Using the spin of an open shell in a 2-RDM bound: 8 electrons in 6 orbitals of triplet ketene

Triplet ketene (C₂H₂O, SMILES C=C=O, with its heavy atoms numbered from the left). It lies in the xy plane. Bond lengths in Å: C1–C2 1.40; C2–O 1.21. We keep 8 electrons in 6 atom-centred combinations of ROHF/def2-SVP orbitals of the triplet, and freeze the other 14. They are 1 = sp(O), 2 = sp(C2), 3 = p(O), 4 = pz(C2), 5 = pz(O), 6 = pz(C1).

H = Σ h_pq E_pq + ½ Σ (pq|rs)(E_pq E_rs − δ_qr E_ps), where E_pq = a_p†a_q + b_p†b_q, and a and b annihilate up and down electrons. Our bounds are for this finite model, defined by these rounded integrals, with h_pq = h_qp, (pq|rs) = (qp|rs) = (rs|pq) and all others zero. Repulsion integrals under 2 were replaced by their mean field. All energies are in millihartree.
h11 = −4616, h22 = −2866, h33 = −4294, h44 = −2995, h55 = −4354, h66 = −2018, h12 = 16, h13 = 9, h23 = −216, h45 = −117, h46 = −82, h56 = −11
(11|11) = 881, (11|22) = 292, (11|33) = 716, (11|44) = 325, (11|55) = 738, (11|66) = 191, (22|22) = 608, (22|33) = 340, (22|44) = 544, (22|55) = 332, (22|66) = 310, (33|33) = 764, (33|44) = 371, (33|55) = 708, (33|66) = 218, (44|44) = 651, (44|55) = 378, (44|66) = 322, (55|55) = 809, (55|66) = 211, (66|66) = 583
(12|12) = 2, (13|13) = 102, (14|14) = 4, (15|15) = 107, (23|23) = 7, (24|24) = 46, (25|25) = 2, (26|26) = 4, (34|34) = 2, (35|35) = 39, (45|45) = 6, (46|46) = 5
(11|12) = 5, (11|23) = 14, (11|45) = −19, (11|46) = −8, (11|56) = 8, (22|12) = −9, (22|13) = 9, (22|23) = −7, (22|45) = −9, (22|46) = −11, (33|13) = −5, (33|23) = 25, (33|45) = −8, (33|46) = −9, (33|56) = 7, (44|12) = −4, (44|13) = 4, (44|23) = 4, (44|45) = −6, (44|46) = −10, (55|23) = 22, (55|45) = −10, (55|46) = −10, (55|56) = 8, (66|13) = −4, (66|23) = −10, (66|45) = −6, (66|46) = −4, (66|56) = 7
(12|13) = −4, (13|23) = −5, (14|15) = −11, (14|24) = −5, (15|16) = 2, (15|24) = 5, (15|25) = −6, (15|35) = −2, (23|45) = 3, (24|25) = −3, (24|26) = −4, (24|35) = 3, (26|36) = −2

How cheaply can we narrow the window on the energy E of the lowest triplet, and how much comes from its spin alone? The variational 2-RDM (two-electron reduced density matrix) lower bound, or bootstrap, is a semidefinite program. Its unknowns are the one- and two-body moments (expectation values), and it minimizes ⟨H⟩ under conditions that the true state meets. The moments that it finds, the minimizer, need not be those of any state. They can be taken real, and averaged over spin rotations and the changes of orbitals' signs that leave H unchanged. For an open shell, averaging over rotations makes the program smaller but the bound weaker. We start with the sum rules ⟨N⟩ = 8, ⟨E_pq N⟩ = 8⟨E_pq⟩ and ⟨S²⟩ = 2, and with ⟨O†O⟩ ≥ 0 for every O that removes two electrons (the P condition), adds two (Q) or moves one (G). Our plan from the start is to take the state with Sz = S in place of the average over rotations. In the first step we compare that with some cheap conditions, and then we set a target for the gap. At each later step we try further conditions, going on to larger ones, up to a limit, if none gains much. We shortlist them by their results, and from that list keep the cheapest that meets the target, or else the cheapest that gains at least half as much as the best.

For orbital 1, say, α1 = a1†a1, β1 = b1†b1, α1′ = 1 − α1, n1 = E11, m1 = 2 − n1, q1 = n1 − 1, S1 is its spin, and z1 and s1 project on zero and single occupation. A configuration lists the number of electrons in each orbital. The upper bound comes from a trial state, here the lowest triplet eigenvector, at −17856.385. Its main configurations, with their weights rounded down, are 212111 41.2%, 212021 20.5%, 221021 13.1%, 221111 7.5%, 212210 4.3%, 212120 4.1%. Numbers are computed in floating point unless they are called proved. Proved bounds are rounded outwards. Unproved energies and gains can be off by 1 in their last digit, as we round them so that they add up. Working uses the printed numbers, an expectation value given without working uses the unrounded moments, and a 0 may be a small number rounded.

Step 1. P, Q and G give −17866.168, which leaves a gap of 9.783. We show a few of the moments, rounded, in units of 10⁻⁴. We mostly pick ones that differ a lot from the trial state's, or that a test below depends on.
moment | meaning | trial state | minimizer
q2 | excess electrons in sp(C2) | 2425 | 2251
s2 | sp(C2) singly occupied | 7557 | 7644
S1·S2 | spin correlation of sp(O) and sp(C2) | 0 | 1
S2·S4 | spin correlation of sp(C2) and pz(C2) | 196 | 545
S3·S5 | spin correlation of p(O) and pz(O) | 68 | 108
S4·S6 | spin correlation of pz(C2) and pz(C1) | −1032 | −1629
E64 | an electron from pz(C2) to pz(C1) | 4007 | 4279
Against the trial state, the minimizer changes the terms of H that move no electrons by −9.01. Among the others, it saves most on moving an electron from pz(C2) to pz(C1) (−7.71).

In this step we search separately for inequalities that involve the total spin, and reserve up to two numbered tests for them, even if other kinds of test promise more. To find the other numbered tests, we scan thousands of simple inequalities at the minimizer, and pick a few that it breaks, favouring short ones with a large estimated gain.

(1) While sp(C2) holds one electron, the other orbitals have spin ½ or 3/2, to make 1 in all. Then S2·S = ½(S² + S2² − (S − S2)²) is 1 or −½. So S2·S ≤ s2.
⟨S2·S⟩ = ⟨¾ s2 + S1·S2 + S2·S3 + S2·S4 + S2·S5 + S2·S6⟩ = ¾(7644) + 1 + (−60) + 545 + 98 + 1397 = 7714
⟨s2 − S2·S⟩ = 7644 − 7714 = −70, which is impossible. The trial state gives 48.

(2) Let T = S2 + S3, the spin of sp(C2) and p(O), and R = S − T. They must couple to spin 1, so T·S = ½(S² + T² − R²) is 0 if T² = 0, and otherwise has these ranges: T² = ¾, −½ to 1; T² = 2, −1 to 2. So 2 + 4 T² − 5 T·S ≥ 0.
⟨T²⟩ = ⟨¾ s2 + ¾ s3 + 2 S2·S3⟩ = ¾(7644) + ¾(2647) + 2(−60) ≈ 7598
⟨T·R⟩ = ⟨S1·S2 + S2·S4 + S2·S5 + S2·S6 + S1·S3 + S3·S4 + S3·S5 + S3·S6⟩ = 1 + 545 + 98 + 1397 + 0 + (−23) + 108 + 521 = 2647
With T·S = T² + T·R, ⟨2 + 4 T² − 5 T·S⟩ = ⟨2 − T² − 5 T·R⟩ = 20000 − 7598 − 5(2647) = −833, which is impossible. The trial state gives 242. Mixing in 833/1075 ≈ 77% of the trial state would repair it, so alone it can close at most that much of the gap.

(3) X = m3 − q2, or 3 less the electrons in sp(C2) and p(O), takes integer values, so X² ≥ X.
⟨X⟩ = ⟨m3 − q2⟩ = 2662 − 2251 = 411
⟨X²⟩ = ⟨1 + m3 − s2 + 2 z3 − 2 q2m3⟩ = 10000 + 2662 − 7644 + 2(8) − 2(2427) = 180
⟨½X(X − 1)⟩ = ½(180) − ½(411) = −115.5, which is impossible. The trial state gives 8.9.

Erdahl's T1 condition is ⟨O†O + OO†⟩ ≥ 0 for any sum O of products of three annihilators. The three-body terms cancel. T2 is like T1, but for products of a creator followed by two annihilators. Braces limit O to some orbitals. Three sets in braces give the orbitals for each of O's three factors. Doublet or quartet limits O to that spin. Three-positivity is ⟨O†O⟩ ≥ 0 for every O with terms of degree one and three, with the three-body moments as new unknowns.
A condition's cost is its number of Lagrange multipliers: one for an equation or inequality, and r(r + 1)/2 for each spin block with r rows, which makes 2034 for P, Q and G. Its least eigenvalue is that of its matrix at the current minimizer, in the moments' units, with a row for each distinct product of operators. Its gain is the rise in the bound when we add it and solve again. Higher moments are chosen to make the least eigenvalue as large as possible, even where kept conditions share them.
Instead of averaging over rotations, we can take the member |ψ⟩ of the multiplet with Sz = S. Its up and down moments are then separate unknowns, the sum rules say that N↑ − 5, N↓ − 3 and S₊ = Σ a_p†b_p annihilate it, and each block has one change in Sz instead of one spin.
To search for good orbitals for a type of condition, we estimate the gains of many choices, solve with up to three of the most promising, and list the best. Other candidates may just take the orbitals of a numbered test. In all we solve with 14 conditions, and list 9.
condition | cost | least eigenvalue | gain
(2) alone | 1 | – | 0.700
(1) for every choice of orbitals | 6 | – | 0.068
(2) for every choice of orbitals | 15 | – | 0.700
(3) for every choice of orbitals | 15 | – | 0.840
quartet T2 on {2,4,5,6} | 300 | −152 | 0.949
T1 on {4,6}{2,4,5}{2,3,4,6} | 423 | −221 | 4.006
T1 on {2,3,4,5,6} | 875 | −227 | 6.349
three-positivity on {4,5,6} | 1094 | −88 | 4.216
P, Q and G for Sz = S | 5772 | – | 9.499
Taking Sz = S gains most in this table, but we put a low cap on the others' cost. Adding all of T1 instead would gain 6.662 at a cost of 2695. As planned, we take Sz = S from now on, and the gap falls to 0.284. We set a target of 0.07.

Step 2.
moment | meaning | trial state | minimizer
q2m3 | excess electrons in sp(C2) times holes in p(O) | 2425 | 2442
α2 − β2 | spin density of sp(C2) | 7509 | 7494
α3 − β3 | spin density of p(O) | 2442 | 2458
S2·S5 | spin correlation of sp(C2) and pz(O) | 186 | 191
E23 | an electron from p(O) to sp(C2) | 4056 | 4062

The negative eigenvalues of the whole T1 matrix, over spin orbitals, add up to −56 in those units, with most weight on products of the orbitals 244 (9%), 236 (8%), 355 (8%) and 145 (7%). Those of T2 add up to −263, led by 5†24 (4%), 4†35 (4%), 4†45 (3%) and 4†25 (3%).

(4) This tests the amplitude for moving two electrons from sp(C2) to pz(C2) and pz(O) with the T2 operators u = a4†b2b3, v = a6†b2b3 and w = a2†b3b5, writing (u,v) for ⟨u†v + vu†⟩.
(u,u) = ⟨β2β3α4′ + β2′β3′α4⟩ = ⟨β2 − β2β3′ − β2α4 + β3′α4⟩ = 2472 − 2451 − 667 + 653 = 7
(v,v) = ⟨β2β3α6′ + β2′β3′α6⟩ = ⟨β2 − β2β3′ − β2α6 + β3′α6⟩ = 2472 − 2451 − 2140 + 2125 = 6
(w,w) = ⟨α2′β3β5 + α2β3′β5′⟩ = ⟨β5 + α2β3′ − α2β5 − β3′β5⟩ = 5891 + 2449 − 5881 − 1861 = 598
(u,v) = ⟨−a6†a4β2 + a6†a4β3′⟩ = −767 + 767 = 0
(u,w) = ⟨a4†b5†b2a2⟩ = 65
(v,w) = ⟨a6†b5†b2a2⟩ = −26
For O = 8u − 4v − w, (O,O) = 64(7) + 16(6) + 598 − 64(0) − 16(65) + 8(−26) = −106, which is impossible. The trial state gives 96.

T2′ extends T2 by letting each of its two squares add its own single annihilators, on any of the same orbitals, to O. We can ask that a few orbitals have a positive reduced density matrix, with only the electron numbers and spins that the other orbitals can complete. Its higher moments are new unknowns, shared with any other condition on those orbitals. Spin-resolved P, Q and G count only the part of O|ψ⟩ whose spin equals its Sz = M ≥ 0. With O′ = [S₊, O] and O″ = [S₊, O′], its squared norm is ⟨O†O⟩ − ⟨O′†O′⟩/(2M + 2) + ⟨O″†O″⟩/(2(2M + 2)(2M + 3)). A triangle inequality says that the probabilities of an occupation pattern on three spin orbitals and of its opposite have a nonnegative sum.
We solve with 11 conditions, and list 8.
condition | cost | least eigenvalue | gain
(4) with any coefficients | 6 | −1.2 | 0.003
density matrix of {2,3,5} | 116 | – | 0.037
T2′ on {1,2} | 216 | 0.02 | 0.000
T1 on {2,4,5,6} | 620 | −7.6 | 0.153
all triangle inequalities | 880 | 0.05 | 0.000
spin-resolved Q | 906 | −2.4 | 0.010
spin-resolved P | 906 | 0 | 0.000
spin-resolved G | 3960 | −2.7 | 0.032
We keep T1 on {2,4,5,6}, and the gap falls to 0.131.

Step 3. The unit is now 10⁻⁵.
moment | meaning | trial state | minimizer
q2m3 | excess electrons in sp(C2) times holes in p(O) | 24251 | 24350
α2 − β2 | spin density of sp(C2) | 75090 | 74998
α3 − β3 | spin density of p(O) | 24420 | 24501
S2·S3 | spin correlation of sp(C2) and p(O) | 0 | −19
E23 | an electron from p(O) to sp(C2) | 40565 | 40621

The negative eigenvalues of T1 add up to −473, led by 236 (9%), 145 (9%), 235 (6%) and 355 (6%). Those of T2 add up to −2040, led by 5†24 (4%), 4†23 (4%), 5†23 (3%) and 2†45 (3%).

(5) O = 11 b2†b3† + b4†b5† leads to M = 0, and has O′ = 11 b2†a3† + 11 a2†b3† + b4†a5† + a4†b5† and O″ = 22 a2†a3† + 2 a4†a5†.
⟨O†O⟩ = ⟨1 + 121 β3′ − β4 − β5 − 121 β2β3′ + β4β5 + 22 b4†b5†b3b2⟩ = 8431
⟨O′†O′⟩ = ⟨2 + 121 α3′ + 121 β3′ − α4 − β4 − α5 − β5 − 121 β2α3′ − 121 α2β3′ − 242 a2†b3†b2a3 + β4α5 + α4β5 − 2 a4†b5†b4a5 − 22 a5†b4†b3a2 + 22 a5†b4†b2a3 + 22 a4†b5†b3a2 − 22 a4†b5†b2a3⟩ = 19182
⟨O″†O″⟩ = ⟨4 + 484 α3′ − 4 α4 − 4 α5 − 484 α2α3′ + 4 α4α5 + 88 a4†a5†a3a2⟩ = 0
So the part with that spin has a squared norm proportional to 12⟨O†O⟩ − 6⟨O′†O′⟩ + ⟨O″†O″⟩ = 12(8431) − 6(19182) + 0 = −13920, which is impossible. The trial state gives 25471.

(6) This tests the amplitude for moving a pair from sp(C2) to pz(C2) with the T2 operators u = a4†b2b3, v = a5†b2b3, w = a6†b2b3 and x = a2†b3b4.
(u,u) = ⟨β2β3α4′ + β2′β3′α4⟩ = ⟨β2 − β2β3′ − β2α4 + β3′α4⟩ = 62
(v,v) = ⟨β2β3α5′ + β2′β3′α5⟩ = ⟨β2 − β2β3′ − β2α5 + β3′α5⟩ = 60
(w,w) = ⟨β2β3α6′ + β2′β3′α6⟩ = ⟨β2 − β2β3′ − β2α6 + β3′α6⟩ = 54
(x,x) = ⟨α2′β3β4 + α2β3′β4′⟩ = ⟨β4 + α2β3′ − α2β4 − β3′β4⟩ = 18966
(u,v) = ⟨−a5†a4β2 + a5†a4β3′⟩ = −2
(u,w) = ⟨−a6†a4β2 + a6†a4β3′⟩ = 1
(u,x) = ⟨a4†b4†b2a2⟩ = −1042
(v,w) = ⟨−a6†a5β2 + a6†a5β3′⟩ = −1
(v,x) = ⟨a5†b4†b2a2⟩ = 480
(w,x) = ⟨a6†b4†b2a2⟩ = 451
For O = 13u − 6v − 6w + x, (O,O) = 169(62) + 36(60) + 36(54) + 18966 − 156(−2) − 156(1) + 26(−1042) + 72(−1) − 12(480) − 12(451) = −4632, which is impossible. The trial state gives 1387.

We solve with 18 conditions, and list 12. From a long list like this one we also drop some at random, but never the best of all.
condition | cost | least eigenvalue | gain
density matrix of {2,3,5} | 116 | – | 0.019
density matrix of {2,3,4} | 116 | – | 0.024
T2′ on {1,2} | 216 | −0.20 | 0.000
density matrices of {1,2,3}, {1,2,6}, {2,3,4} and {2,3,5} | 464 | – | 0.031
T2 on {2,4,5,6}†{3}{2,4} | 672 | −36 | 0.012
spin-resolved Q | 906 | −28 | 0.015
spin-resolved P | 906 | 0 | 0.000
T2 on {1,2,4,5,6}†{3}{2,4} | 1040 | −37 | 0.012
T2′ on {2,3,4,5}†{2,3}{2,5} | 2508 | −33 | 0.019
T1 on {2,3,4,5,6} | 2660 | −54 | 0.085
T2 on {2,3,4,5,6}†{2,5}{3,5} | 2790 | −44 | 0.024
spin-resolved G | 3960 | −24 | 0.019
We keep T1 on {2,3,4,5,6}, and the gap falls to 0.046.

That meets the target. All three spin-resolved conditions, in place of our additions, would leave 0.252. Leaving out each addition in turn would lose 0.000 and 0.085. So T1 on {2,4,5,6}, the costliest that the target can spare, could now be dropped, which would save 620 and leave a gap of 0.046. For comparison, P, Q and G for Sz = S would leave 0.005 with all of T1 at a cost of 8610, or 0.000 with all of T2′ at a cost of 109632.

For the conditions that we kept, the Lagrange multipliers write H as a constant plus terms with nonnegative expectation values (a sum-of-squares certificate, too long to print). Rounding them and the trial state, checking in exact arithmetic and rounding the result outwards proves −17856.432 ≤ E ≤ −17856.385.
Evaluating the certificate in the trial state shows where the remaining gap is, rounded so as to add up: 0.004 in Q, 0.019 in G and 0.023 in T1 on {2,3,4,5,6}. The other conditions have under 0.001 each.